Partition function of an Ising spin glass on a Möbius ladder of 5 rungs

Spins σ = ±1 on sites a to j have H = −ΣJσσ′ over 15 bonds.
J = 1: ab, af, bc, bg, di, ef, ej, fg
J = −1: aj, cd, ch, de, gh, hi, ij
Bound ln Z at kT = 2.

Bounds are rounded outwards (lower ones down, upper ones up), and the gaps between them come from the printed numbers.

As a trial state, keep only the tree ab, bc, bg, ch, de, di, ef, fg, ij. Correlations multiply along it, with t = tanh(1/2) = 0.4621, so the other bonds' J⟨σσ⟩ are: af via bg, t³; aj via bgfedi, −t⁷; cd via bgfe, t⁵; ej via di, t³; gh via bc, t³; hi via cbgfed, −t⁷. Gibbs–Bogoliubov adds (3t³ + t⁵ − 2t⁷)/T to 10 ln 2 + 9 ln cosh(1/2), so ln Z ≥ 8.166. Retuning the tree's correlations gives 8.255, with bg moving most, to 0.72.

If a random tree contains each bond with probability ρ, then H is the mean of tree models with couplings J/ρ, and convexity bounds ln Z from above. With the two trees
ab, aj, bg, cd, di, ef, fg, hi, ij
ab, af, bc, ch, de, ef, ej, gh, hi
equally likely, ln Z ≤ 10 ln 2 + 3 ln cosh(1/2) + 6 ln cosh(1) ≤ 9.895. Over all 1,815 spanning trees, ρ is the effective resistance: 19/33 on af, bg, ch, di, ej; 101/165 on ab, aj, bc, cd, de, ef, fg, gh, hi, ij. That gives 9.752.

Any n sites can hold Σρ ≤ n − 1, and within that limit the best ρ evens out |J|/ρ. The densest part is the whole graph, with Σ|J| = 15 for nine tree bonds. So ln Z ≤ 10 ln 2 + 9 ln cosh(5/6) ≤ 9.751, whatever the signs.

Splitting Z by the relative signs of some spins merges them into one, which feels the sum of their fields. Each line bounds one branch's ln Z with its own best ρ, after any constant ΣJσσ′/T among the merged spins.
a = e: field b − d + 2f; 9 ln 2 + ln cosh(1) + 6 ln cosh(5/6) + ln cosh(1/2) ≤ 8.6714
a = −e: field b + d − 2j; 9 ln 2 + ln cosh(1) + 6 ln cosh(5/6) + ln cosh(1/2) ≤ 8.6714
a = e = c: field 2b − 2d + 2f − h; 8 ln 2 + 6 ln cosh(1) + ln cosh(1/2) ≤ 8.268
a = e = −c: field 2f + h; 8 ln 2 + ln cosh(1) + 2 ln cosh(3/4) + 4 ln cosh(1/2) ≤ 6.976
a = −e = c: field 2b − h − 2j; 8 ln 2 + 2 ln cosh(1) + 3 ln cosh(5/6) + 2 ln cosh(1/2) ≤ 7.593
a = −e = −c: field 2d + h − 2j; 8 ln 2 + 4 ln cosh(1) + 3 ln cosh(1/2) ≤ 7.641
a = e = c = i: field 2b − d + 2f − 2h − j; 7 ln 2 + 4 ln cosh(9/8) + 2 ln cosh(1/2) ≤ 7.2205
a = e = c = −i: field 2b − 3d + 2f + j; 7 ln 2 + ln cosh(3/2) + 3 ln cosh(1) + 2 ln cosh(1/2) ≤ 7.2491
a = e = −c = i: field d + 2f − j; 7 ln 2 + ln cosh(1) + 5 ln cosh(1/2) ≤ 5.8864
a = e = −c = −i: field −d + 2f + 2h + j; 7 ln 2 + 3 ln cosh(1) + 3 ln cosh(1/2) ≤ 6.5138
a = −e = c = i: field 2b + d − 2h − 3j; 7 ln 2 + ln cosh(3/2) + 3 ln cosh(1) + 2 ln cosh(1/2) ≤ 7.2491
a = −e = c = −i: field 2b − d − j; 7 ln 2 + ln cosh(1) + 5 ln cosh(1/2) ≤ 5.8864
a = −e = −c = i: field 3d − 3j; 7 ln 2 + 2 ln cosh(3/2) + 3 ln cosh(1/2) ≤ 6.9233
a = −e = −c = −i: field d + 2h − j; 7 ln 2 + ln cosh(1) + 5 ln cosh(1/2) ≤ 5.8864
The table sums Z over these branches and those of further splits, giving each its own retuned tree for the lower bound. The spins are picked greedily for the upper bound, in an untimed search. Gaps are relative to ln Z − 10 ln 2, which by enumeration is 1.827.
spins merged | ln Z ≥ | ln Z ≤ | gap | time
ae | 8.475 | 9.365 | 49% | 0.1 s
aec | 8.624 | 9.109 | 27% | 0.1 s
aeci | 8.726 | 8.847 | 6.6% | 0.1 s
aecig | 8.758 | 8.759 | 0.055% | 0.04 s

Of five rings of 4 bonds, afej and cdih are frustrated. Enumeration gives the levels −11 (×6), −9 (×16), −7 (×32), −5 (×94), … and ln Z = 8.758. Bethe's choice ρ = 1 gives 8.733, which the bounds already show to be too low. At other temperatures, without branching, ln Z is bounded as follows.
T | tree ≥ | exact | reweighted ≤
8 | 7.00 | 7.05 | 7.13
4 | 7.22 | 7.40 | 7.70
1 | 12.63 | 13.20 | 16.01
1/2 | 23.40 | 23.84 | 30.71